A four-state model of the electron repulsion of 1,3,2-diazaborole, bounded by hand

1,3,2-Diazaborole, C₂H₅BN₂, is the planar ring NH–BH–NH–CH–CH, numbered 1 to 5 in that order. The ring atoms lie on a circle in the yz plane, with z pointing from its centre to B2 and numbers increasing from +z towards +y, and outside bonds are radial. Its bonds, and their symmetric copies, are N1–B2 = 1.43, N3–C4 = 1.39, C4–C5 = 1.37, N–H = 1.01, B–H = 1.19 and C–H = 1.09 Å. Take the Coulomb Hamiltonian Ĥ of 6 π electrons (30 more are frozen) in 5 orbitals: π₁² π₂² π₃² of Hartree–Fock (RHF) in cc-pVDZ, and the 2 virtual π combinations closest to the STO-3G space. A is the electron repulsion, Σ1/r_ij over pairs of the 6 active electrons (in Eh).

Keep only the RHF determinant Φ and the normalized parts π₃² → π₄² of ĤΦ, π₃ → π₅ of AΦ and π₂ π₃ → π₄ π₅ of ĤΦ. In that order, rounding defines a finite model. With rows separated by semicolons, the energy above Φ's, in 0.01 Eh, is
H = [0, 10, 0, 6; 10, 70, 4, 5; 0, 4, 41, −2; 6, 5, −2, 91],
and A = 4.6462 + 0.01B, with
B = [0, 10, 10, 6; 10, 30, 4, 5; 10, 4, 8, −4; 6, 5, −4, 16].
Enclose ⟨B⟩ in the lowest eigenvector ψ of H, whose eigenvalue is E₀. Bounds are rounded outwards.

The bounds on s² and 2sΔ, and the second proof's energy U, are rounded up before they are used. Widths and the percentage come from the printed numbers.

Without its first row and column, H has Gershgorin discs that start at 70 − 4 − 5 = 61, 41 − 4 − 2 = 35 and 91 − 5 − 2 = 84. By interlacing, its second eigenvalue is at least β = 35. The discs of B give −26 ≤ B ≤ 49. A trial vector with mean energy U and variance σ² is within an angle of ψ whose sine s obeys s² ≤ σ²/(σ² + (β − U)²). If B has mean b and variance Δ² in it, splitting ψ along and across it gives b − 2sΔ − s²(b + 26) ≤ ⟨B⟩ ≤ b + 2sΔ + s²(49 − b).

Φ itself has U = b = 0, σ² = 10² + 6² = 136 and Δ² = 10² + 10² + 6² = 236. So s² ≤ 136/(136 + 35²) ≈ 0.100, 2sΔ ≤ 9.72, and ⟨B⟩ lies in [−13, 15].

First-order perturbation theory gives (1, −10/70, 0/41, −6/91), and 20 times that rounds to v = (20, −3, 0, −1). Then v·v = 410, Hv = (−36, −15, −10, 14) and Bv = (−36, 105, 192, 89), so U = −689/410 ≈ −1.68049, σ² = 1817/410 − U² ≈ 1.6077, b = −1124/410 ≈ −2.741 and Δ² = 57106/410 − b² ≈ 131.8. So s² ≤ 1.6077/(1.6077 + 36.68²) ≈ 0.00120, 2sΔ ≤ 0.796, and ⟨B⟩ lies in [−3.6, −1.8].

Correcting each entry but the first by its residual over H_ii − U gives (20, −3 + 20/71.7, 10/42.7, −1 − 12.3/92.7), and 5 times that rounds to v = (100, −14, 1, −6). Then v·v = 10233, Hv = (−176, −6, −3, −18) and Bv = (−166, 554, 976, 430), so U = −17411/10233 ≈ −1.701456, σ² = 31345/10233 − U² ≈ 0.16818, b = −25960/10233 ≈ −2.537 and Δ² = 1471948/10233 − b² ≈ 137.4. So s² ≤ 0.16818/(0.16818 + 36.701²) ≈ 0.000125, 2sΔ ≤ 0.263, and ⟨B⟩ lies in [−2.81, −2.26].

A second proof needs no gap. If H + λB − L is positive, its mean in ψ gives λ⟨B⟩ ≥ L − E₀ ≥ L − U, with U = −1.7014 from the last v. Each L is just under the lowest eigenvalue of H + λB, found numerically, at the best of 12 round λ of each sign. For λ = 0.02 and L = −1.754 that matrix is [1.754, 10.2, 0.2, 6.12; 10.2, 72.354, 4.08, 5.1; 0.2, 4.08, 42.914, −2.08; 6.12, 5.1, −2.08, 93.074]. Eliminating from the last row up, exactly but shown rounded, leaves [1.35158, 9.86465, 0.33677; 9.86465, 72.07454, 4.19397; 0.33677, 4.19397, 42.86752], then [1.34894, 9.83171; 9.83171, 71.66422], and finally 1.34894 − 9.83171²/71.66422 ≈ 0.0001. All pivots are positive, so ⟨B⟩ ≥ (−1.754 + 1.7014)/0.02 = −2.63.

For λ = −0.02 and L = −1.6551 that matrix is [1.6551, 9.8, −0.2, 5.88; 9.8, 71.0551, 3.92, 4.9; −0.2, 3.92, 42.4951, −1.92; 5.88, 4.9, −1.92, 92.3351]. Eliminating from the last row up, exactly but shown rounded, leaves [1.28066, 9.48796, −0.07773; 9.48796, 70.79507, 4.02189; −0.07773, 4.02189, 42.45518], then [1.28051, 9.49533; 9.49533, 70.41406], and finally 1.28051 − 9.49533²/70.41406 ≈ 7×10⁻⁵. All pivots are positive, so ⟨B⟩ ≤ (−1.6551 + 1.7014)/(−0.02) = −2.315.

The second proof's interval is 1.7 times narrower than the first proof's best. Together they put ⟨B⟩ in [−2.63, −2.315], and this model's ⟨A⟩ in [4.6199, 4.62305] Eh. Diagonalization (uncertified) gives E₀ = −1.7034, a second eigenvalue of 40.3 against β = 35, and ⟨B⟩ = −2.472, of whose size the width is 13%. With all ¹A₁ states of these orbitals, ⟨A⟩ would be 4.578; the bounds cover neither the truncation nor the rounding.